Dicke model of 20 + 10 + 50 qubits

Qubits with Pauli matrices X, Y, Z form groups of N = 20, 10 and 50, and Σₛ sums over group s. They couple to an untruncated mode through q = a + a† and yₛ = ΣₛXᵢ/√Nₛ. In units of a's quantum,
H = a†a + 0.25Σ₁Zᵢ + 0.5Σ₂Zᵢ + Σ₃Zᵢ + 0.4qy₁ + 0.6qy₂ + 0.2qy₃.
Enclose the ground energy E over all spin sectors, and ⟨q²⟩.

Bounds are rounded outwards (lower ones down, upper ones up), and product states' energies are rounded up. Gaps come from the printed numbers.

With |A|² = A†A, a†a = |a − a†|²/4 + q²/4 − 1/2, so the commuting coordinates x = (q, y₁, y₂, y₃) have the potential xᵀKx/4, with K = [1, 0.8, 1.2, 0.4; 0.8, 0, 0, 0; 1.2, 0, 0, 0; 0.4, 0, 0, 0]. The qubits' splittings are Δ = 0.5, 1, 2. If each group were an oscillator (Holstein–Primakoff), the squared frequencies would be the eigenvalues of diag(1, 0.5, 1, 2)(K + diag(0, 0.5, 1, 2)), so z⁴ − 6.25z³ + 8.42z² + 1.87z − 1.8 = 0 and z ≈ −0.481, 0.413, 2.19, 4.12. A negative root means that ⟨X⟩ = 0 is unstable at large N, so there is no estimate. A product state with ⟨X⟩ = 0.937, 0.944, 0.208, and each mode in its best Gaussian state, gives E ≤ −66.4511. Ritz's method on 4459 permutation-symmetric states about it gives E ≤ −66.4838, a gain of C ≈ 0.0327.

From below, subtract |A|²/4 for one operator A on each mode and each qubit, as if the ground state were a Gaussian in x.
For a: A = (a − a†) + 0.947q + 0.902y₁ + 1.05y₂ + 0.14y₃. Its commutator leaves (0.947 − 1)/2 = −0.0265.
For a qubit of group 1: A = −icY + 1.199(X − y₁/√20) + (0.142q + 0.564y₁ − 0.42y₂ − 0.01y₃)/√20. Its own X has the weight 1.199 + (0.564 − 1.199)/20 = 1.16725, so c = 0.5/1.16725 ≈ 0.42836 makes the commutator supply 0.25Z. In the sum over the group, Σ(X − y/√N)² = N − y² and its cross terms cancel, so the group costs 20(c² + 1.199²)/4 ≤ 8.1055.
For a qubit of group 2: A = −icY + 1.741(X − y₂/√10) + (0.214q − 0.545y₁ + 1.319y₂ − 0.014y₃)/√10. Its own X has the weight 1.741 + (1.319 − 1.741)/10 = 1.6988, so c = 1/1.6988 ≈ 0.58865, and the cost is 10(c² + 1.741²)/4 ≤ 8.444.
For a qubit of group 3: A = −icY + 1.431(X − y₃/√50) + (0.191q − 0.09y₁ − 0.093y₂ + 1.423y₃)/√50. Its own X has the weight 1.431 + (1.423 − 1.431)/50 = 1.43084, so c = 2/1.43084 ≈ 1.39778, and the cost is 50(c² + 1.431²)/4 ≤ 50.0194.
Let W's rows be the linear forms in x that end each A. What is left of K is
K + diag(0, 1.199², 1.741², 1.431²) − WᵀW = [0.00075, −0.000462, 0.000787, 0.000043; −0.000462, 0.000776, 0.000265, −0.0002; 0.000787, 0.000265, 0.003771, −0.000395; 0.000043, −0.0002, −0.000395, 0.002936].
That is positive semidefinite, with the nonzero pivots 7.5e-4, 4.9e-4, 0.0018, 0.0029, so E ≥ −0.0265 − 8.1055 − 8.444 − 50.0194 = −66.5954.

With more digits, and with parts of W left out:
restriction | lower bound | gap/C | time
no x in the mode's A (adiabatic) | −66.952 | 14 | 20 ms
W diagonal | −68.028 | 47 | 20 ms
no q in the qubits' A | −66.618 | 4.1 | 20 ms
no y in the mode's A | −66.947 | 14 | 20 ms
no restriction | −66.5721 | 2.7 | 20 ms

Re-optimized squares give H + 0.01q² ≥ −66.0265 and H − 0.01q² ≥ −67.1733. Subtracting E ≤ −66.4838 and dividing shows 45.73 ≤ ⟨q²⟩ ≤ 68.95 in the ground state, where a's vacuum has 1.

With one thing changed, and C taken afresh in each row:
change | product state's ⟨X⟩ | its energy | oscillator estimate | E | gap/C
mode–qubit couplings × 0.25 | 0, 0, 0 | −60.000000 | −60.019839 | [−60.019808, −60.019797] | 5.6e-4
× 0.5 | 0, 0, 0 | −60.00000 | −60.10183 | [−60.10030, −60.09959] | 0.0071
× 0.75 | 0.772, 0.789, 0.095 | −61.128 | unstable | [−61.309, −61.197] | 1.6
× 1.5 | 0.99, 0.991, 0.483 | −87.424 | unstable | [−87.500, −87.450] | 1.9
× 2 | 0.997, 0.998, 0.729 | −123.590 | unstable | [−123.653, −123.613] | 1.7
each N × 4 | 0.937, 0.944, 0.208 | −265.804 | unstable | [−265.924, −265.836] | 2.8
each N × 20 | 0.937, 0.944, 0.208 | −1329.022 | unstable | [−1329.142, −1329.055] | 2.6